The minimal polynomial of six Pauli strings on two qubits

Each site has a spin ½ with Pauli matrices X, Y, Z, and a string is a product of these. Without writing a matrix, find the lowest eigenvalue E₀ of
  (a) H = −X₁ + 3Z₁ + 3Y₁ + 2X₂ − 3X₁Z₂ − 3Z₁Z₂
  (b) H = −X₁ − Z₁ − Y₁ − X₂ − X₁Z₂ − Z₁Z₂
  (c) H = X₁ − 4Z₁ − 4Y₁ + 3X₂ + 4X₁Z₂ − 2Z₁Z₂
  (d) H = 2X₁ − Z₁ + 2Y₁ + 2X₂ − X₁Z₂ + 2Z₁Z₂

Bounds are rounded outwards (lower ones down, upper ones up). Percentages come from the rounded numbers as printed, and are rounded up.

(a) In H², only commuting pairs leave cross terms:
  2(−X₁)(2X₂) = −4X₁X₂
  2(−X₁)(−3X₁Z₂) = 6Z₂
  2(3Z₁)(2X₂) = 12Z₁X₂
  2(3Z₁)(−3Z₁Z₂) = −18Z₂
  2(3Y₁)(2X₂) = 12Y₁X₂
Multiplying on,
  H² = 41 − 4X₁X₂ − 12Z₂ + 12Z₁X₂ + 12Y₁X₂
  H³ = −13X₁ + 183Z₁ + 147Y₁ + 158X₂ − 111X₁Z₂ − 159Z₁Z₂ − 48Y₁Y₂ − 36Y₁Z₂ + 36Z₁Y₂ − 36X₁Y₂
  H⁴ = 2129 − 328X₁X₂ − 984Z₂ + 984Z₁X₂ + 984Y₁X₂

Try H⁴ = a + bH + cH² + dH³. Four of the coefficients require
  X₁X₂: −4c = −328
  Y₁Y₂: −48d = 0
  constant: a + 41c = 2129
  X₁: −b − 13d = 0
The only solution is a = −1233, b = 0, c = 82, d = 0, and it fits every string. No lower degree works, so the eigenvalues are exactly the roots of x⁴ − 82x² + 1233. The largest x² is 41 + 8√7 ≈ 62.1660, so E₀ = −√(41 + 8√7).

For comparison, take the state (unnormalized, with Z = 1 on ↑):
  (1 + 2i)|↑↑⟩ + (1 − 2i)|↑↓⟩ + (3 + i)|↓↑⟩ − 7|↓↓⟩ on sites 1 and 2, with ⟨X₁⟩ = −4/69, ⟨Y₁⟩ = −38/69, ⟨Z₁⟩ = −49/69, ⟨X₂⟩ = −16/23, ⟨X₁Z₂⟩ = 8/23, ⟨Z₁Z₂⟩ = 13/23
This gives ⟨H⟩ = 4/69 + 3·(−49/69) + 3·(−38/69) + 2·(−16/23) − 3·(8/23) − 3·(13/23) = −542/69 ≤ −7.8550. So −7.8846 ≤ E₀ ≤ −7.8845, and that state misses at most 0.38% of E₀.

(b) The cross terms are
  2(−X₁)(−X₂) = 2X₁X₂
  2(−X₁)(−X₁Z₂) = 2Z₂
  2(−Z₁)(−X₂) = 2Z₁X₂
  2(−Z₁)(−Z₁Z₂) = 2Z₂
  2(−Y₁)(−X₂) = 2Y₁X₂
Multiplying on,
  H² = 6 + 2X₁X₂ + 4Z₂ + 2Z₁X₂ + 2Y₁X₂
  H³ = −12X₁ − 12Z₁ − 8Y₁ − 12X₂ − 10X₁Z₂ − 10Z₁Z₂ − 4Y₁Z₂ + 2Z₁Y₂ − 2X₁Y₂
  H⁴ = 64 + 24X₁X₂ + 48Z₂ + 24Z₁X₂ + 24Y₁X₂

Try H⁴ = a + bH + cH² + dH³. Four of the coefficients require
  X₁X₂: 2c = 24
  Y₁Z₂: −4d = 0
  constant: a + 6c = 64
  X₁: −b − 12d = 0
The only solution is a = −8, b = 0, c = 12, d = 0, which fits every string and gives x⁴ − 12x² + 8. The largest x² is 6 + 2√7 ≈ 11.2915, so E₀ = −√(6 + 2√7).

For comparison, take these blocks side by side:
  5|↑⟩ + (2 + i)|↓⟩ on site 1, with ⟨X₁⟩ = ⟨Z₁⟩ = 2/3, ⟨Y₁⟩ = 1/3
  3|↑⟩ + |↓⟩ on site 2, with ⟨X₂⟩ = 3/5, ⟨Z₂⟩ = 4/5
A term's mean is the product of its parts' means in the blocks. This gives ⟨H⟩ = −2/3 − 2/3 − 1/3 − 3/5 − (2/3)·(4/5) − (2/3)·(4/5) = −10/3 ≤ −3.3333. So −3.3603 ≤ E₀ ≤ −3.3602, and that state misses at most 0.81% of E₀.

(c) The cross terms are
  2(X₁)(3X₂) = 6X₁X₂
  2(X₁)(4X₁Z₂) = 8Z₂
  2(−4Z₁)(3X₂) = −24Z₁X₂
  2(−4Z₁)(−2Z₁Z₂) = 16Z₂
  2(−4Y₁)(3X₂) = −24Y₁X₂
Multiplying on,
  H² = 62 + 6X₁X₂ + 24Z₂ − 24Z₁X₂ − 24Y₁X₂
  H³ = 176X₁ − 368Z₁ − 320Y₁ + 384X₂ + 272X₁Z₂ − 220Z₁Z₂ − 84Y₁Y₂ − 96Y₁Z₂ + 96Z₁Y₂ + 48X₁Y₂
  H⁴ = 5608 + 744X₁X₂ + 2976Z₂ − 2976Z₁X₂ − 2976Y₁X₂

Try H⁴ = a + bH + cH² + dH³. Four of the coefficients require
  X₁X₂: 6c = 744
  Y₁Y₂: −84d = 0
  constant: a + 62c = 5608
  X₁: b + 176d = 0
The only solution is a = −2080, b = 0, c = 124, d = 0, which fits every string and gives x⁴ − 124x² + 2080 = (x² − 104)(x² − 20). The factor x² − 104 first vanishes at −2√26 ≈ −10.20 and x² − 20 first vanishes at −2√5 ≈ −4.47. The lowest root is −2√26 ≈ −10.1980.

Dividing out that root leaves q(x) = x³ − 2√26 x² − 20x + 40√26, with q(E₀) = −336√26, and the projector on the lowest level is
  q(H)/q(E₀) = (1/4)[1 − (√26/14)X₁ + (12√26/91)Z₁ + (10√26/91)Y₁ − (27√26/182)X₂ − (8√26/91)X₁Z₂ + (15√26/182)Z₁Z₂ + (1/7)X₁X₂ + (4/7)Z₂ − (4/7)Z₁X₂ − (4/7)Y₁X₂ + (√26/26)Y₁Y₂ + (4√26/91)Y₁Z₂ − (4√26/91)Z₁Y₂ − (2√26/91)X₁Y₂].
Its trace is 4·(1/4) = 1, the number of ground states, and each coefficient in the bracket is that string's mean over them. As a check, ⟨H⟩ = −√26/14 − 4·(12√26/91) − 4·(10√26/91) + 3·(−27√26/182) + 4·(−8√26/91) − 2·(15√26/182) = −2√26.

(d) The cross terms are
  2(2X₁)(2X₂) = 8X₁X₂
  2(2X₁)(−X₁Z₂) = −4Z₂
  2(−Z₁)(2X₂) = −4Z₁X₂
  2(−Z₁)(2Z₁Z₂) = −4Z₂
  2(2Y₁)(2X₂) = 8Y₁X₂
Multiplying on,
  H² = 18 + 8X₁X₂ − 8Z₂ − 4Z₁X₂ + 8Y₁X₂
  H³ = 60X₁ − 42Z₁ + 52Y₁ + 72X₂ − 34X₁Z₂ + 44Z₁Z₂ − 12Y₁Y₂ − 16Y₁Z₂ + 8Z₁Y₂ + 16X₁Y₂
  H⁴ = 532 + 288X₁X₂ − 288Z₂ − 144Z₁X₂ + 288Y₁X₂

Try H⁴ = a + bH + cH² + dH³. Four of the coefficients require
  X₁X₂: 8c = 288
  Y₁Y₂: −12d = 0
  constant: a + 18c = 532
  X₁: 2b + 60d = 0
The only solution is a = −116, b = 0, c = 36, d = 0, which fits every string and gives x⁴ − 36x² + 116. The largest x² is 18 + 4√13 ≈ 32.4222, so E₀ = −√(18 + 4√13).

For comparison, take the state:
  3|↑↑⟩ − 7|↑↓⟩ + (−2 − 2i)|↓↑⟩ + (3 + 2i)|↓↓⟩ on sites 1 and 2, with ⟨X₁⟩ = −54/79, ⟨Y₁⟩ = −40/79, ⟨Z₁⟩ = 37/79, ⟨X₂⟩ = −62/79, ⟨X₁Z₂⟩ = 30/79, ⟨Z₁Z₂⟩ = −35/79
This gives ⟨H⟩ = 2·(−54/79) − 37/79 + 2·(−40/79) + 2·(−62/79) − 30/79 + 2·(−35/79) = −449/79 ≤ −5.6835. So −5.6941 ≤ E₀ ≤ −5.694, and that state misses at most 0.19% of E₀.